Five spins coupled to two boson modes

X and Z are Pauli matrices, a string is a product of them, and a₁ and a₂ annihilate bosons. Enclose the lowest eigenvalue E₀ of
  (a) H = −2Z₁Z₅ − Z₂Z₃ − 4X₁ − X₂ − 4X₃ − 2X₄ − 4X₅ + a₁†a₁ + (a₁ + a₁†)(Z₁ + Z₂ + 2Z₃ + 2Z₄) + a₂†a₂ + (a₂ + a₂†)(Z₃ + Z₅)
  (b) H = −2Z₁Z₅ − Z₂Z₃ − 3X₁ − 4X₂ − 2X₃ − 4X₄ − X₅ + a₁†a₁ + (a₁ + a₁†)(2Z₁ + 2Z₂ + Z₃ + Z₄) + 2a₂†a₂ + (a₂ + a₂†)(Z₃ + Z₅)
  (c) H = Z₁Z₅ − Z₂Z₃ − 4X₁ − 3X₂ − 2X₃ − 2X₄ − 3X₅ + 2a₁†a₁ + (a₁ + a₁†)(Z₁ + Z₂ + Z₃ + 2Z₄) + 2a₂†a₂ + (a₂ + a₂†)(2Z₃ + Z₅)

Bounds are rounded outwards (lower ones down, upper ones up). Percentages come from the rounded numbers as printed.

(a) A mode of frequency ω that couples to a spin operator Q has ωa†a + (a + a†)Q = ω(a + Q/ω)†(a + Q/ω) − Q²/ω. The first term is nonnegative, and is dropped. Here Q²/ω is
  (Z₁ + Z₂ + 2Z₃ + 2Z₄)²/1 = 10 + 2Z₁Z₂ + 4Z₁Z₃ + 4Z₁Z₄ + 4Z₂Z₃ + 4Z₂Z₄ + 8Z₃Z₄, for a₁
  (Z₃ + Z₅)²/1 = 2 + 2Z₃Z₅, for a₂
so H ≥ −12 + K, with K = −2Z₁Z₅ − 5Z₂Z₃ − 4X₁ − X₂ − 4X₃ − 2X₄ − 4X₅ − 2Z₁Z₂ − 4Z₁Z₃ − 4Z₁Z₄ − 4Z₂Z₄ − 8Z₃Z₄ − 2Z₃Z₅. On any set of mutually anticommuting strings P, Σ⟨P⟩² ≤ 1, because the operator Σ⟨P⟩P has the mean Σ⟨P⟩² and squares to that same number. These inequalities can be added with weights. The weighted sets
  3 × {X₁, Z₁Z₂}
  6 × {X₁, Z₁Z₃}
  4 × {Z₂Z₃, X₂}
  4 × {Z₂Z₃, X₃}
  6 × {X₁, Z₁Z₄}
  6 × {X₄, Z₂Z₄}
  11 × {X₃, Z₃Z₄}
  1 × {X₄, Z₃Z₄}
  4 × {Z₁Z₅, X₅}
  4 × {X₅, Z₃Z₅}
add up to 4⟨Z₁Z₅⟩² + 8⟨Z₂Z₃⟩² + 15⟨X₁⟩² + 4⟨X₂⟩² + 15⟨X₃⟩² + 7⟨X₄⟩² + 8⟨X₅⟩² + 3⟨Z₁Z₂⟩² + 6⟨Z₁Z₃⟩² + 6⟨Z₁Z₄⟩² + 6⟨Z₂Z₄⟩² + 12⟨Z₃Z₄⟩² + 4⟨Z₃Z₅⟩² ≤ 49. By Cauchy–Schwarz, with each squared coupling divided by its coefficient in that sum,
  ⟨K⟩² ≤ 49·(4/4 + 25/8 + 16/15 + 1/4 + 16/15 + 4/7 + 16/8 + 4/3 + 16/6 + 16/6 + 16/6 + 64/12 + 4/4) = 48503/40,
so E₀ ≥ −46.8221.

For an upper bound, give the spins (⟨Z⟩, ⟨X⟩) = (0.96, 0.28), (1, 0), (1, 0), (1, 0), (0.8, 0.6), so that ⟨Q⟩ is 5.96 for a₁ and 1.8 for a₂. A coherent state with a = −⟨Q⟩/ω adds −⟨Q⟩²/ω, and ⟨H⟩ = −2·0.96·0.8 − 1 − 4·0.28 − 4·0.6 − 35.5216 − 3.24 = −44.8176.

Hence −46.8221 ≤ E₀ ≤ −44.8176, a gap of 4.5% of the trial energy's depth below the mean over all spin states with no bosons (at 0).

(b) Here Q²/ω is
  (2Z₁ + 2Z₂ + Z₃ + Z₄)²/1 = 10 + 8Z₁Z₂ + 4Z₁Z₃ + 4Z₁Z₄ + 4Z₂Z₃ + 4Z₂Z₄ + 2Z₃Z₄, for a₁
  (Z₃ + Z₅)²/2 = 1 + Z₃Z₅, for a₂
so H ≥ −11 + K, with K = −2Z₁Z₅ − 5Z₂Z₃ − 3X₁ − 4X₂ − 2X₃ − 4X₄ − X₅ − 8Z₁Z₂ − 4Z₁Z₃ − 4Z₁Z₄ − 4Z₂Z₄ − 2Z₃Z₄ − Z₃Z₅. The weighted sets
  6 × {X₁, Z₁Z₂}
  2 × {X₂, Z₁Z₂}
  1 × {X₁, Z₁Z₃}
  4 × {X₃, Z₁Z₃}
  5 × {Z₂Z₃, X₂}
  4 × {X₄, Z₁Z₄}
  1 × {X₂, Z₂Z₄}
  3 × {X₄, Z₂Z₄}
  2 × {X₄, Z₃Z₄}
  2 × {Z₁Z₅, X₅}
  1 × {X₃, Z₃Z₅}
add up to 2⟨Z₁Z₅⟩² + 5⟨Z₂Z₃⟩² + 7⟨X₁⟩² + 8⟨X₂⟩² + 5⟨X₃⟩² + 9⟨X₄⟩² + 2⟨X₅⟩² + 8⟨Z₁Z₂⟩² + 5⟨Z₁Z₃⟩² + 4⟨Z₁Z₄⟩² + 4⟨Z₂Z₄⟩² + 2⟨Z₃Z₄⟩² + ⟨Z₃Z₅⟩² ≤ 31. By Cauchy–Schwarz,
  ⟨K⟩² ≤ 31·(4/2 + 25/5 + 9/7 + 16/8 + 4/5 + 16/9 + 1/2 + 64/8 + 16/5 + 16/4 + 16/4 + 4/2 + 1) = 138911/126,
so E₀ ≥ −44.2035.

For an upper bound, give the spins (⟨Z⟩, ⟨X⟩) = (−1, 0), (−0.96, 0.28), (−1, 0), (−0.96, 0.28), (−0.96, 0.28), so that ⟨Q⟩ is −5.88 for a₁ and −1.96 for a₂. Then ⟨H⟩ = −2·(−1)·(−0.96) − (−0.96)·(−1) − 4·0.28 − 4·0.28 − 0.28 − 34.5744 − 0.5·3.8416 = −41.8952.

Hence −44.2035 ≤ E₀ ≤ −41.8952, a gap of 5.5% of the trial energy's depth below the mean over all spin states with no bosons (at 0).

(c) Here Q²/ω is
  (Z₁ + Z₂ + Z₃ + 2Z₄)²/2 = 7/2 + Z₁Z₂ + Z₁Z₃ + 2Z₁Z₄ + Z₂Z₃ + 2Z₂Z₄ + 2Z₃Z₄, for a₁
  (2Z₃ + Z₅)²/2 = 5/2 + 2Z₃Z₅, for a₂
so H ≥ −6 + K, with K = Z₁Z₅ − 2Z₂Z₃ − 4X₁ − 3X₂ − 2X₃ − 2X₄ − 3X₅ − Z₁Z₂ − Z₁Z₃ − 2Z₁Z₄ − 2Z₂Z₄ − 2Z₃Z₄ − 2Z₃Z₅. The weighted sets
  3 × {X₁, Z₁Z₂}
  3 × {X₁, Z₁Z₃}
  6 × {Z₂Z₃, X₂}
  5 × {X₁, Z₁Z₄}
  1 × {X₄, Z₁Z₄}
  2 × {X₂, Z₂Z₄}
  4 × {X₄, Z₂Z₄}
  5 × {X₃, Z₃Z₄}
  1 × {X₄, Z₃Z₄}
  3 × {Z₁Z₅, X₅}
  1 × {X₃, Z₃Z₅}
  5 × {X₅, Z₃Z₅}
add up to 3⟨Z₁Z₅⟩² + 6⟨Z₂Z₃⟩² + 11⟨X₁⟩² + 8⟨X₂⟩² + 6⟨X₃⟩² + 6⟨X₄⟩² + 8⟨X₅⟩² + 3⟨Z₁Z₂⟩² + 3⟨Z₁Z₃⟩² + 6⟨Z₁Z₄⟩² + 6⟨Z₂Z₄⟩² + 6⟨Z₃Z₄⟩² + 6⟨Z₃Z₅⟩² ≤ 39. By Cauchy–Schwarz,
  ⟨K⟩² ≤ 39·(1/3 + 4/6 + 16/11 + 9/8 + 4/6 + 4/6 + 9/8 + 1/3 + 1/3 + 4/6 + 4/6 + 4/6 + 4/6) = 16081/44,
so E₀ ≥ −25.1175.

For an upper bound, give the spins (⟨Z⟩, ⟨X⟩) = (−0.6, 0.8), (−0.8, 0.6), (−0.96, 0.28), (−0.96, 0.28), (−0.6, 0.8), so that ⟨Q⟩ is −4.28 for a₁ and −2.52 for a₂. Then ⟨H⟩ = (−0.6)·(−0.6) − (−0.8)·(−0.96) − 4·0.8 − 3·0.6 − 2·0.28 − 2·0.28 − 3·0.8 − 0.5·18.3184 − 0.5·6.3504 = −21.2624.

Hence −25.1175 ≤ E₀ ≤ −21.2624, a gap of 18% of the trial energy's depth below the mean over all spin states with no bosons (at 0).